Borromean windows of AAABB and its parts, in Gaussian wells

Particles move in the three-dimensional continuum at zero total momentum, with H = Σkᵢpᵢ² + gΣxᵢⱼ v(rᵢⱼ), p = −i∇ and v(r) = −exp(−r²). Here k = ħ²/2m is 1/2 for A and 1 for B, and x is 0 for AA, 1 for AB and 0 for BB. Like particles are bosons. For AAB, ABB, AAAB, AABB and AAABB, numbered as written, bound the critical g above which H has negative spectrum. Which can be bound while none of their parts is?

Bounds are rounded outwards (lower ones down, upper ones up), which can only narrow a proved window. The table's ratios come from the printed bounds, and are also rounded outwards.

Counting nodes at zero energy shows that p² + gv first binds at g₀ ∈ [2.684, 2.6841]. So a pair binds at g₀(kᵢ + kⱼ)/x, which is in [4.026, 4.027] for AB.
If the kinetic energy T is at least Σaᵢⱼpᵢⱼ², with each pᵢⱼ conjugate to rᵢⱼ, then H ≥ 0 for g ≤ g₀ min(a/x). The naive shares (kᵢ + kⱼ)/(number of bodies − 1) drop each pair's overall motion, and Hall and Post's (kᵢ + kⱼ)(mᵢ + mⱼ)/Σm do not. Better still, take a simplex with squared edges Dᵢⱼ, put (Dⱼₗ − Dᵢₗ)/2Dᵢⱼ of each spectator's pₗ into pᵢⱼ, match T whenever pᵢ = −pⱼ and the rest vanish, and tune D until a is nearly proportional to x. Shares and their equations are exact rationals, used unrounded, and decimals of a/x are rounded down. In the other direction, a trial state has negative energy above g = ⟨T⟩/⟨−Σxv⟩.

AAB. For AB, the naive a/x = 3/4 gives 2.013, and Hall and Post's 9/10 gives 2.415. Edges D₁₂ = 21 and D₁₃ = 17 give p₁₂ = (p₁ − p₂)/2 and p₁₃ = (p₁ − p₃)/2 − (2/17)p₂. Matching needs
a₁₂ + 0.7630 a₁₃ ≈ 1
(1/4) a₁₂ + 1.1462 a₁₃ ≈ 1.5
so T ≈ 0.001811 p₁₂² + 1.308 (p₁₃² + p₂₃²). Now a/x ≥ 1.308, and nothing binds up to 3.510. A Gaussian with ⟨r²⟩ ≈ (3.71, 3.00) has ⟨T⟩ ≤ 1.964 and ⟨Σxv⟩ ≤ −0.3849, so its energy is negative from g = 5.103.

ABB. For AB, the naive a/x = 3/4 gives 2.013, and Hall and Post's 9/8 gives 3.019. Edges D₁₂ = 26 and D₂₃ = 43 give p₁₂ = (p₁ − p₂)/2 + (17/52)p₃ and p₂₃ = (p₂ − p₃)/2. Matching needs
1.0300 a₁₂ + (1/4) a₂₃ ≈ 1.5
1.3676 a₁₂ + a₂₃ ≈ 2
so T ≈ 1.453 (p₁₂² + p₁₃²) + 0.01236 p₂₃². Now a/x ≥ 1.453, and nothing binds up to 3.899. A Gaussian with ⟨r²⟩ ≈ (3.00, 4.97) has ⟨T⟩ ≤ 2.186 and ⟨Σxv⟩ ≤ −0.3849, so its energy is negative from g = 5.680.

AAAB. For AB, the naive a/x = 1/2 gives 1.342, and Hall and Post's 9/14 gives 1.725. Edges D₁₂ = 40 and D₁₄ = 31 give p₁₂ = (p₁ − p₂)/2 and p₁₄ = (p₁ − p₄)/2 − (9/62)(p₂ + p₃). Matching needs
(3/2) a₁₂ + 0.8325 a₁₄ ≈ 1
(1/2) a₁₂ + 1.2518 a₁₄ ≈ 1.5
so T ≈ 0.002136 (p₁₂² + p₁₃² + p₂₃²) + 1.197 (p₁₄² + p₂₄² + p₃₄²). Now a/x ≥ 1.197, and nothing binds up to 3.212. A Gaussian with ⟨r²⟩ ≈ (3.87, 3.00) has ⟨T⟩ ≤ 2.698 and ⟨Σxv⟩ ≤ −0.5773, so its energy is negative from g = 4.674.

AABB. For AB, the naive a/x = 1/2 gives 1.342, and Hall and Post's 3/4 gives 2.013. Edges D₁₂ = 50, D₁₃ = 52 and D₃₄ = 71 give p₁₂ = (p₁ − p₂)/2, p₁₃ = (p₁ − p₃)/2 + (1/52)p₂ + (19/104)p₄ and p₃₄ = (p₃ − p₄)/2. Matching needs
a₁₂ + 0.9246 a₁₃ ≈ 1
(1/4) a₁₂ + 1.3970 a₁₃ + (1/4) a₃₄ ≈ 1.5
1.8643 a₁₃ + a₃₄ ≈ 2
so T ≈ 0.009116 p₁₂² + 1.072 (p₁₃² + p₁₄² + p₂₃² + p₂₄²) + 0.001982 p₃₄². Now a/x ≥ 1.071, and nothing binds up to 2.874. A Gaussian with ⟨r²⟩ ≈ (2.89, 3.00, 4.09) has ⟨T⟩ ≤ 3.224 and ⟨Σxv⟩ ≤ −0.7697, so its energy is negative from g = 4.189.

AAABB. For AB, the naive a/x = 3/8 gives 1.006, and Hall and Post's 9/16 gives 1.509. Edges D₁₂ = 70, D₁₄ = 67 and D₄₅ = 81 give p₁₂ = (p₁ − p₂)/2, p₁₄ = (p₁ − p₄)/2 − (3/134)(p₂ + p₃) + (7/67)p₅ and p₄₅ = (p₄ − p₅)/2. Matching needs
(3/2) a₁₂ + 1.0916 a₁₄ ≈ 1
(1/2) a₁₂ + 1.6449 a₁₄ + (1/4) a₄₅ ≈ 1.5
2.1924 a₁₄ + a₄₅ ≈ 2
so T ≈ 0.004737 (p₁₂² + p₁₃² + p₂₃²) + 0.9096 (p₁₄² + p₁₅² + p₂₄² + p₂₅² + p₃₄² + p₃₅²) + 0.005800 p₄₅². Now a/x ≥ 0.9096, and nothing binds up to 2.441. A Gaussian with ⟨r²⟩ ≈ (3.14, 3.00, 3.63) has ⟨T⟩ ≤ 4.108 and ⟨Σxv⟩ ≤ −1.154, so its energy is negative from g = 3.560.

Sums of correlated Gaussians (their number and time in brackets) give upper bounds. The last column is the critical g relative to the g at which one of the cluster's pairs first binds, so it is at most 1.
cluster | critical g ≥ | ≤, small basis | ≤, large basis | ratio
AAB | 3.510 | 3.916 (8, 0.08 s) | 3.896 (32, 0.9 s) | [0.871, 0.968]
ABB | 3.899 | 4.041 (8, 0.09 s) | 4.026 (32, 0.8 s) | [0.968, 1.000]
AAAB | 3.212 | 3.761 (6, 0.2 s) | 3.728 (28, 3.0 s) | [0.797, 0.926]
AABB | 2.874 | 3.481 (10, 0.3 s) | 3.473 (48, 6.6 s) | [0.713, 0.863]
AAABB | 2.441 | 3.084 (6, 0.7 s) | 3.072 (28, 12 s) | [0.606, 0.764]
AAB is bound with no bound part for 3.896 < g ≤ 4.026. For ABB no window below the pair's 4.026 is proved. AAAB has negative spectrum before any pair does, but AAB is only excluded up to 3.510, so which of them binds first is undecided. AABB is bound with no bound part for 3.473 < g ≤ 3.510. AAABB has negative spectrum before any pair does, but AABB is only excluded up to 2.874, so which of them binds first is undecided.